Certified correlations of the spin-½ Heisenberg J₁–J₂ chain with a field along z

Each site n ∈ ℤ has a spin Sₙ of length ½ (ħ = 1), and

H = Σₙ [Sₙ·Sₙ₊₁ + 0.5 Sₙ·Sₙ₊₂ − 0.75 Sᶻₙ].

Bound the mean of O = Sₙ·Sₙ₊₁, averaged over n, in every ground state, and then other correlations.

Bounds, including those on probabilities, are rounded outwards (lower ones down, upper ones up). Widths and probabilities come from the printed bounds.

The spectrum of O runs from −0.75 to 0.25. A matrix-product state of bond dimension χ = 48 has energy at most U = −0.4129 per site. A ground state of H is a trial state for H + tΣₙO, so if that operator's energy is at least L(t), then t⟨O⟩ ≥ L(t) − U.

For t = 0.5, that operator is the sum of the translates of

K = 0.75 S₁·S₂ + 0.75 S₂·S₃ + 0.5 S₁·S₃ − 0.12 Sᶻ₁ − 0.51 Sᶻ₂ − 0.12 Sᶻ₃.

The sectors of K begin at 0.875 for total Sᶻ = −3/2, −0.6564 for −½, −0.653 for ½ and 0.125 for 3/2. So ⟨O⟩ ≥ (−0.657 + 0.4129)/0.5 ≥ −0.489.

For t = −0.25, take

K = 0.131 S₁·S₂ + 0.244 S₂·S₃ + 0.244 S₃·S₄ + 0.131 S₄·S₅ + 0.209 S₁·S₃ + 0.082 S₂·S₄ + 0.209 S₃·S₅ − 0.079 Sᶻ₁ − 0.136 Sᶻ₂ − 0.32 Sᶻ₃ − 0.136 Sᶻ₄ − 0.079 Sᶻ₅.

The lowest sectors of K begin at −0.334 for total Sᶻ = −½, −0.3673 for ½ and −0.3672 for 3/2. So ⟨O⟩ ≤ (−0.368 + 0.4129)/(−0.25) ≤ −0.179.

Averaged over translations, any state's density matrix on S₁…S₇ has equal marginals on its first and last six spins. Minimizing the energy over all such matrices, at round values of t picked with hindsight from the optimization below, gives:

t | L(t) | ⟨O⟩
−0.5 | −0.307 | ≤ −0.211
−0.2 | −0.3514 | ≤ −0.307
−0.1 | −0.3827 | ≤ −0.302
0.1 | −0.4564 | ≥ −0.435
0.2 | −0.4967 | ≥ −0.419
0.5 | −0.626 | ≥ −0.427

With t optimized for each side, and shown rounded, the interval closes as follows. Each row rests on separate certificates, which are not printed. Widths are fractions of the operator's spectral range.

cluster | L(0) | best t (lower, upper) | ⟨O⟩ | width | time
S₁S₂S₃ | −0.50001 | 0.577, −0.634 | −0.482 to −0.059 | 42% | 0.06 s
S₁…S₄ | −0.428 | 0.51, −0.114 | −0.461 to −0.201 | 26% | 0.09 s
S₁…S₅ | −0.427 | 0.75, −0.202 | −0.442 to −0.268 | 17% | 0.1 s
S₁…S₆ | −0.4197 | 0.31, −0.197 | −0.422 to −0.271 | 15% | 0.2 s
S₁…S₇ | −0.4183 | 0.228, −0.156 | −0.419 to −0.310 | 11% | 0.4 s

Without any U, S₁…S₇ allows −0.457 to 0.25; with U = −0.24999 (χ = 1), −0.457 to 0.063; with U = −0.399 (χ = 2), −0.442 to −0.242; with U = −0.4103 (χ = 4), −0.429 to −0.295.

The same method bounds other means. The last two columns, from the density matrix that gives L(0) and from the trial state, are uncertified.

operator | spectral range | proved on S₁…S₇ | width | at L(0) | trial state
Sₙ·Sₙ₊₁ | 1 | −0.419 to −0.310 | 11% | −0.368 | −0.357
Sₙ·Sₙ₊₂ | 1 | 0.016 to 0.143 | 13% | 0.084 | 0.067
Sᶻₙ | 1 | 0.079 to 0.157 | 7.8% | 0.122 | 0.118
SᶻₙSᶻₙ₊₁ | 0.5 | −0.142 to −0.089 | 11% | −0.116 | −0.112
SˣₙSˣₙ₊₁ + SʸₙSʸₙ₊₁ | 1 | −0.288 to −0.212 | 7.6% | −0.252 | −0.245
SᶻₙSᶻₙ₊₂ | 0.5 | −0.016 to 0.045 | 12% | 0.012 | 0.010
SˣₙSˣₙ₊₂ + SʸₙSʸₙ₊₂ | 1 | 0.019 to 0.122 | 10% | 0.072 | 0.057
SᶻₙSᶻₙ₊₃ | 0.5 | 0.002 to 0.121 | 24% | 0.069 | 0.059
SˣₙSˣₙ₊₃ + SʸₙSʸₙ₊₃ | 1 | −0.079 to 0.033 | 11% | −0.019 | −0.004

These averages over n have consequences. The spins Sₙ and Sₙ₊₁ are entangled for at least some n, as −0.31 < −0.25, the limit for separable states, and form a singlet with mean probability 56.0 to 66.9%. The term 0.5 Sₙ·Sₙ₊₂ has a positive mean energy, at least 0.0080. The signs of ⟨SᶻₙSᶻₙ₊₂⟩ and ⟨SˣₙSˣₙ₊₃ + SʸₙSʸₙ₊₃⟩ stay open.